Shooting with a truncated series for a quadratic-plus-sextic potential in three dimensions

(a) A particle in three dimensions has H = −∇² + V with V = r⁶/2 + r²/4 (ħ²/2m = 1). E₀ is its lowest energy. Enclose E₀ with a few terms of a Taylor series.
(b) As in (a), with V = r⁶/2 + r²/2.
(c) As in (a), with V = r⁶/2 + 9r².

Bounds are rounded outwards (lower ones down, upper ones up). Gaps and percentages come from the rounded numbers as printed.

(a) The ground state has no node, so work among radial states. Here ∇²ψ = ψ″ + 2ψ′/r, with weight r².

Solve (H − E)Pφ = 0 by a series P = Σcₙrⁿ with c₀ = 1, and cut it off, leaving (H − E)Pφ = Rφ. If P > 0 and R ≥ 0, Barta's inequality gives E₀ ≥ E. If R ≤ 0 up to a first zero of P, then Pφ cut off there is a trial state, and E₀ ≤ E.

With E = 10/3 and φ = e^(−5r²/4), n(n + 1)cₙ = (5n − 35/6)cₙ₋₂ − 6cₙ₋₄ + (1/2)cₙ₋₈. So c₂ = (25/6)/6 = 25/36 and c₄ = (2125/216 − 6)/20 = 829/4320. Stopping there,
  P = 829r⁴/4320 + 25r²/36 + 1 > 0
  R = 829r¹⁰/8640 + 25r⁸/72 − 469r⁶/720 + 2441r⁴/5184 = r⁴(r² − 1)²(829r²/8640 + 2441/5184) + 1769r⁸/25920 + 5039r⁶/25920 ≥ 0
so E₀ ≥ 10/3 > 3.33.

With E = 7/2 and φ = e^(−3r²/4), n(n + 1)cₙ = (3n − 5)cₙ₋₂ − 2cₙ₋₄ + (1/2)cₙ₋₈. So c₂ = 1/6, c₄ = (7/6 − 2)/20 = −1/24, c₆ = (−13/24 − 1/3)/42 = −1/48, c₈ = (−19/48 + 1/12 + 1/2)/72 = 1/384 and c₁₀ = (25/384 + 1/24 + 1/12)/110 = 73/42240. Stopping there,
  P = 73r¹⁰/42240 + r⁸/384 − r⁶/48 − r⁴/24 + r²/6 + 1 = (r² − 4)²(73r⁶/42240 + 11r⁴/768 + r²/24 + 1/16) + 89r⁸/42240 + 43r⁶/1760 > 0
  R = 73r¹⁶/84480 + r¹⁴/768 − 293r¹²/21120 + 1163r¹⁰/42240 = r¹⁰(r² − 2)²(73r²/84480 + 67/14080) + 3r¹²/1760 + 359r¹⁰/42240 ≥ 0
so E₀ ≥ 7/2 = 3.5.

With E = 21/5 and φ = e^(−r²), n(n + 1)cₙ = (4n − 31/5)cₙ₋₂ − (15/4)cₙ₋₄ + (1/2)cₙ₋₈. So c₂ = (9/5)/6 = 3/10, c₄ = (147/50 − 15/4)/20 = −81/2000 and c₆ = (−7209/10000 − 9/8)/42 = −879/20000. Stopping there,
  P(2) = 1 + 6/5 − 81/125 − 1758/625 < 0
  −R = 879r¹²/40000 + 81r¹⁰/4000 − 5037r⁸/16000 + 96407r⁶/200000 = r⁶(r² − 2)²(879r²/40000 + 2163/20000) + 2391r⁸/80000 + 9887r⁶/200000 ≥ 0 up to r = 2
so E₀ ≤ 21/5 = 4.2.

So 3.50 ≤ E₀ ≤ 4.20, a gap of 18% of the zero-point energy. Numerically (uncertified) E₀ ≈ 3.859. On the same scale the lower bounds 3.33 and 3.50 miss it by 14% and 9.3%, and the upper by 8.8%.

(b) With E = 7/2 and φ = e^(−5r²/4), n(n + 1)cₙ = (5n − 6)cₙ₋₂ − (23/4)cₙ₋₄ + (1/2)cₙ₋₈. So c₂ = 4/6 = 2/3 and c₄ = (28/3 − 23/4)/20 = 43/240. Stopping there,
  P = 43r⁴/240 + 2r²/3 + 1 > 0
  R = 43r¹⁰/480 + r⁸/3 − 509r⁶/960 + 7r⁴/15 = r⁴(r² − 1)²(43r²/480 + 7/15) + 11r⁸/240 + 301r⁶/960 ≥ 0
so E₀ ≥ 7/2 = 3.5.

With E = 9/2 and φ = e^(−3r²/4), n(n + 1)cₙ = (3n − 6)cₙ₋₂ − (7/4)cₙ₋₄ + (1/2)cₙ₋₈. So c₂ = 0/6 = 0 and c₄ = (−7/4)/20 = −7/80. Stopping there,
  P(2) = 1 − 7/5 < 0
  −R = 7r¹⁰/160 − 209r⁶/320 + 21r⁴/20 = (7/160)r⁶(r² − 2)² + (7/40)r⁴(r² − 265/112)² + 5039r⁴/71680 ≥ 0 up to r = 2
so E₀ ≤ 9/2 = 4.5.

So 3.50 ≤ E₀ ≤ 4.50, a gap of 25% of the zero-point energy. Numerically (uncertified) E₀ ≈ 4.065. On the same scale the lower bound misses it by 14%, and the upper by 11%.

(c) With E = 91/10 and φ = e^(−2r²), n(n + 1)cₙ = (8n − 131/10)cₙ₋₂ − 7cₙ₋₄ + (1/2)cₙ₋₈. So c₂ = (29/10)/6 = 29/60 and c₄ = (1827/200 − 7)/20 = 427/4000. Stopping there,
  P = 427r⁴/4000 + 29r²/60 + 1 > 0
  R = 427r¹⁰/8000 + 29r⁸/120 − 989r⁶/4000 + 41069r⁴/120000 = r⁴(r² − 1)²(427r²/8000 + 41069/120000) + 247r⁸/40000 + 46063r⁶/120000 ≥ 0
so E₀ ≥ 91/10 = 9.1.

With E = 93/10 and φ = e^(−5r²/4), n(n + 1)cₙ = (5n − 59/5)cₙ₋₂ + (11/4)cₙ₋₄ + (1/2)cₙ₋₈. So c₂ = (−9/5)/6 = −3/10 and c₄ = (−123/50 + 11/4)/20 = 29/2000. Stopping there,
  P(3) = 1 − 27/10 + 2349/2000 < 0
  −R = −29r¹⁰/4000 + 3r⁸/20 − 4319r⁶/8000 + 5611r⁴/10000 = r⁴(r² − 2)²(1811/16000 − 29r²/4000) + (1/128)r⁴(r² − 93/25)² + 19r⁴/80000 ≥ 0 up to r = 3
so E₀ ≤ 93/10 = 9.3.

So 9.100 ≤ E₀ ≤ 9.300, a gap of 2.2% of the zero-point energy. Numerically (uncertified) E₀ ≈ 9.2126. On the same scale the lower bound misses it by 1.2%, and the upper by 0.95%.